Tangent bounds for a 3D quantum dot with 11 electrons (8 up, 3 down) at coupling 1

In the 3D continuum and in oscillator units, 11 electrons (8 up, 3 down) have H = Σ (pᵢ² + rᵢ²)/2 + Σ 1/rᵢⱼ, with 55 pairs. Bound the lowest energy E.

Final and intermediate bounds are rounded outwards (lower ones down, upper ones up), with their coefficients rounded in the safe direction. Gaps come from the printed bounds.

1. No repulsion. The shells hold 1, 3, 4 up and 1, 2 down, with 13 quanta in all, so E ≥ 13 + 33/2 = 29.5.

2. One tangent. 1/r is convex in r², so 1/r ≥ 3/(2d) − r²/(2d³) for any d > 0, which leaves a solvable oscillator. The sum of rᵢⱼ² is the particle number times the sum of squared distances from the centre of mass, so only the relative modes soften, to a frequency Ω. Here Ω² = 1 − 11/d³ and the constant is 82.5/d. Filling shells, the relative modes give at least 28Ω. At and near the optimized d:
d = 2.5: Ω = √(1 − 11/2.5³) ≥ 0.5440 and E ≥ 3/2 + 28·0.5440 + 82.5/2.5 ≥ 49.73
d = 2.8: Ω = √(1 − 11/2.8³) ≥ 0.7063 and E ≥ 3/2 + 28·0.7063 + 82.5/2.8 ≥ 50.74
d = 3.5: Ω = √(1 − 11/3.5³) ≥ 0.8622 and E ≥ 3/2 + 28·0.8622 + 82.5/3.5 ≥ 49.21

3. A tangent for each kind of pair. Take d = 2.7 for the 24 ↑↓ pairs, 2.9 for the 28 ↑↑ pairs and 3 for the three ↓↓ pairs.
The ↑ and ↓ clouds oscillate against each other at √(1 − 11/2.7³) ≥ 0.6641.
Within ↑ there are at least 43/2 quanta with zero-point motion, at √(1 − 8/2.9³ − 3/2.7³) ≥ 0.7208.
Within ↓ there are at least 5 quanta with zero-point motion, at √(1 − 3/3³ − 8/2.7³) ≥ 0.6945.
E ≥ 3/2 + (3/2)·0.6641 + (43/2)·0.7208 + 5·0.6945 + 36/2.7 + 42/2.9 + 4.5/3 ≥ 50.78.

4. Onsager's smearing. Smear each electron over a ball of radius 0.45R, which can only lower the repulsion, and add an opposite ball of charge 11 and radius R at their centre of mass. The field's energy is positive, a ball's own is 0.6Q²/radius, and the big one's potential at a distance s is at least 11(3R² − s²)/(2R³). So Σ 1/rᵢⱼ ≥ C/R − Σ rᵢⱼ²/(2R³), with C = 1.5·11² − 0.3·11²·0.45² − 0.6·11² − 0.6·11/0.45 ≥ 86.88, where step 2 had 82.5.
R = 2.8: Ω = √(1 − 11/2.8³) ≥ 0.7063 and E ≥ 3/2 + 28·0.7063 + 86.88/2.8 ≥ 52.30

5. A determinant. Fill the unit oscillator's orbitals, labelled by Cartesian quanta: (0,0,0) (1,0,0) (0,1,0) (0,0,1) (1,1,0) (1,0,1) (0,1,1) (0,0,2) for spin up; (0,0,0) (1,0,0) (0,1,0) for spin down. The pair distribution follows from the form factors ⟨a|e^(ik·r)|b⟩, quoted without e^(−x/2), where x = k²/2. Each mode contributes the Laguerre polynomial Lₙ(y) on the diagonal, and the squared modulus (m!/n!)y^(n−m)[Lₘ^(n−m)(y)]² between m < n quanta, with y half the square of that component of k.
Averaged over directions, the square of the diagonal form factors' sum is 121 − 286x/3 + 382x²/15 − 281x³/105 + 139x⁴/1260.
Exchange removes the sum of all squared moduli, 8 + 47x²/15 − 13x³/35 + 139x⁴/1260 (spin up) and 3 + 8x²/15 (spin down).
Halving the rest, Σ⟨e^(ik·rᵢⱼ)⟩ = (55 − 143x/3 + 10.9x² − 121x³/105)e^(−x). By Fourier transformation, xʲe^(−x) adds to ⟨rˢ⟩ the Gaussian's value times (−s/2)(1 − s/2)…(j − 1 − s/2).
In Σ⟨1/rᵢⱼ⟩ the powers of x count as 1, 1/2, 3/4, 15/8 times √(2/π), which gives (55 − 143/6 + 8.175 − 121/56)·√(2/π) ≤ 29.667.
No particle can lose a quantum, so the centre of mass is in its ground state, and the relative motion has the oscillator energy 13 + 15 = 28, half of it kinetic.

6. The upper bound. Stretching only the relative coordinates by t gives ⟨H⟩ ≤ 3/2 + 14/t² + 14t² + 29.667/t. At t = 1.23, E ≤ 56.06.

Result: 52.30 ≤ E ≤ 56.06. Relative to the trial energy's rise above step 1, 26.56, the gaps are 20.0% (one tangent), 19.9% (tangents by spin) and 14.2% (Onsager). The trial state's pairs have an rms distance of 1.23·√(11·28/55) ≈ 2.91 and a mean 1/r of 0.439, where step 2's tangent at d = 2.8 credits them with 0.343.

The smearing and the same determinant at other couplings, with gaps relative to the upper bound's rise above 59/2:
Coupling 0.2: 34.415 ≤ 3/2 + 28·√(1 − 2.2/2.4³) + 17.376/2.4 ≤ E ≤ 3/2 + 14(1.05² + 1/1.05²) + 5.9334/1.05 ≤ 35.285, a gap of 15.0%
Coupling 0.6: 43.676 ≤ 3/2 + 28·√(1 − 6.6/2.6³) + 52.128/2.6 ≤ E ≤ 3/2 + 14(1.15² + 1/1.15²) + 17.8002/1.15 ≤ 46.080, a gap of 14.5%
Coupling 1.5: 62.414 ≤ 3/2 + 28·√(1 − 16.5/2.96³) + 130.32/2.96 ≤ E ≤ 3/2 + 14(1.33² + 1/1.33²) + 44.5005/1.33 ≤ 67.639, a gap of 13.7%
Coupling 2.5: 80.88 ≤ 3/2 + 28·√(1 − 27.5/3.3³) + 217.2/3.3 ≤ E ≤ 3/2 + 14(1.5² + 1/1.5²) + 74.1675/1.5 ≤ 88.67, a gap of 13.2%
Coupling 5: 120.66 ≤ 3/2 + 28·√(1 − 55/3.96³) + 434.4/3.96 ≤ E ≤ 3/2 + 14(1.8² + 1/1.8²) + 148.335/1.8 ≤ 133.59, a gap of 12.4%